Bound states of a network with ten attractive vertices and two leads

The wires are AB, AF, CF, DE, DG, FH, JL, JM, MN of length 1; BC, CD, EN, HI, HJ, IK of length 2. Half-infinite leads start at H and J. A continuous ψ has the energy ∫ψ′² + Σαψ(vertex)², with α = −3/2 at B, C, G and H; α = −1 at A, E, M and N; α = −1/2 at I and J; α = 0 at D, F, K and L. Count the levels λ = −κ² below the continuum, and bound them.

Bounds on λ and κ are rounded outwards (lower ones down, upper ones up), and for the supersolution κ coth κℓ is rounded down and κ/sinh κℓ up. Percentages and factors come from the printed bounds, and are rounded up.

For given vertex values, named after the vertices, the least energy is approached with ψ linear on the wires and nearly constant on the leads:

A² + C²/2 + 5D²/2 + E²/2 + 3F² − G²/2 + H²/2 + I²/2 + 2J² + K²/2 + L² + M² + N²/2 − 2AB − 2AF − BC − CD − 2CF − 2DE − 2DG − EN − 2FH − HI − HJ − IK − 2JL − 2JM − 2MN
= −(1/2)(G + 2D)² + (1/2)(K − I)² + (L − J)² + (A − B − F)² − (B + C/2 + F)² + (3/4)(C − 2D/3 − 2F/3)² + (25/6)(D − 6E/25 − 2F/25)² + (13/50)(E − 4F/13 − 25N/13)² + (34/13)(F − 13H/34 − N/17)² + (J − H/2 − M)² − (8/17)(N + H/8 + 17M/8)² + (17/8)(M − 3H/17)² − (13/68)(H + 34I/13)² + (17/13)I².

With four negative squares, there are exactly four negative levels.

Cutting every wire at its midpoint lowers all levels, and forcing ψ = 0 at a vertex's neighbours raises the lowest. Either way, each attractive vertex is left at the centre of a star, whose κ solves one equation.

vertex | cut star | pinned star
A, M | κ[2 tanh(κ/2)] = 1, κ ≤ 1.044 | unbound: Σ1/ℓ = 2 ≥ 1
B | κ[tanh(κ/2) + tanh(κ)] = 3/2, κ ≤ 1.133 | unbound: Σ1/ℓ = 3/2 ≥ 3/2
C | κ[tanh(κ/2) + 2 tanh(κ)] = 3/2, κ ≤ 0.845 | unbound: Σ1/ℓ = 2 ≥ 3/2
E, N | κ[tanh(κ/2) + tanh(κ)] = 1, κ ≤ 0.888 | unbound: Σ1/ℓ = 3/2 ≥ 1
G | κ[tanh(κ/2)] = 3/2, κ ≤ 1.981 | κ[coth(κ)] = 3/2, κ ≥ 1.28
H | κ[1 + tanh(κ/2) + 2 tanh(κ)] = 3/2, κ ≤ 0.623 | unbound: Σ1/ℓ = 2 ≥ 3/2
I | κ[2 tanh(κ)] = 1/2, κ ≤ 0.522 | unbound: Σ1/ℓ = 1 ≥ 1/2
J | κ[1 + 2 tanh(κ/2) + tanh(κ)] = 1/2, κ ≤ 0.311 | unbound: Σ1/ℓ = 5/2 ≥ 1/2

So −3.93 ≤ λ₁ ≤ −1.63.

For given vertex values, the least energy plus κ²∫ψ² is a quadratic form. Its matrix Q has the diagonal α + κ×(leads) + Σκ coth κℓ and the off-diagonals −κ/sinh κℓ. At κ = 1.45, (κ coth κℓ, κ/sinh κℓ) is (1.618, 0.720) for ℓ = 1; (1.458, 0.161) for ℓ = 2. Rounded down and applied to (1, 1, 2, 17, 6, 1, 104, 1, 1, 1, 1, 1, 1, 1), Q gives

A: 2.236×1 − 0.720×(1 + 1) = 0.796
B: 1.576×1 − 0.720×1 − 0.161×2 = 0.534
C: 3.034×2 − 0.161×(1 + 17) − 0.720×1 = 2.45
D: 4.694×17 − 0.161×2 − 0.720×(6 + 104) = 0.276
E: 2.076×6 − 0.720×17 − 0.161×1 = 0.055
F: 4.854×1 − 0.720×(1 + 2 + 1) = 1.974
G: 0.118×104 − 0.720×17 = 0.032
H: 4.484×1 − 0.720×1 − 0.161×(1 + 1) = 3.442
I: 2.416×1 − 0.161×(1 + 1) = 2.094
J: 5.644×1 − 0.161×1 − 0.720×(1 + 1) = 4.043
K: 1.458×1 − 0.161×1 = 1.297
L: 1.618×1 − 0.720×1 = 0.898
M: 2.236×1 − 0.720×(1 + 1) = 0.796
N: 2.076×1 − 0.161×6 − 0.720×1 = 0.39

Such a positive vector with no negative row (a supersolution) makes Q positive semidefinite, so λ₁ ≥ −2.1025. In general Q has one negative pivot for each level below −κ². Take the pivots from A to N.

At κ = 1.448 they are 2.23, 1.34, 3.01, 4.68, 1.96, 4.39, 0.00023, 4.36, 2.41, 5.63, 1.45, 1.53, 2.14, 1.46, and at 1.447 the negative one is G's −0.00071, so −2.0968 ≤ λ₁ ≤ −2.0938.
At κ = 0.913 they are 1.53, 0.226, 1.28, 3.42, 1.00, 0.282, −0.555, 0.121, 0.668, 2.29, 0.774, 0.909, 1.03, 0.132, and at 0.912 the negative ones are G's −0.57 and H's −0.31, so −0.8336 ≤ λ₂ ≤ −0.8317.
At κ = 0.728 they are 1.34, −0.144, 2.19, 3.09, 0.711, 5.41, −0.705, 1.87, 1.05, 3.31, 0.689, 0.917, 1.02, 0.0012, and at 0.727 the negative ones are B's −0.15, G's −0.71 and N's −0.0022, so −0.5300 ≤ λ₃ ≤ −0.5285.
At κ = 0.367 they are 1.09, −0.747, 0.999, 2.47, 0.243, 3.05, −1.48, 0.775, 0.403, 2.09, 0.021, −0.380, 5.01, 0.039, and at 0.366 the negative ones are B's −0.75, G's −1.5, L's −0.68 and N's −0.031, so −0.13469 ≤ λ₄ ≤ −0.13395.

Against those upper bounds, κ² of the deepest cut stars overstates the binding energies by at most 88%, 55%, a factor of 2.1 and a factor of 8.2, and the supersolution, with κ set just above the numerical ground state's, overstates the first by at most 0.42%.

With R the inverse of the zero-energy form's matrix, changing one α by −1/Rᵥᵥ makes that form singular, and a level passes through zero.

vertex | α | Rᵥᵥ | the count becomes
A | −1 | 15/34 | 5 for α < −49/15 ≈ −3.27
B | −3/2 | 2/17 | 5 for α < −10
C | −3/2 | 30/17 | 5 for α < −31/15 ≈ −2.07
D | 0 | 8/17 | 5 for α < −17/8 ≈ −2.13
E | −1 | 66/17 | 5 for α < −83/66 ≈ −1.26
F | 0 | 13/34 | 5 for α < −34/13 ≈ −2.62
G | −3/2 | −2/17 | 3 for α ≥ 7
H | −3/2 | 0 | 4 for every α
I | −1/2 | 13/17 | 5 for α < −47/26 ≈ −1.81
J | −1/2 | 25/17 | 5 for α < −59/50 ≈ −1.18
K | 0 | 47/17 | 5 for α < −17/47 ≈ −0.362
L | 0 | 42/17 | 5 for α < −17/42 ≈ −0.405
M | −1 | 8/17 | 5 for α < −25/8 ≈ −3.13
N | −1 | 0 | 4 for every α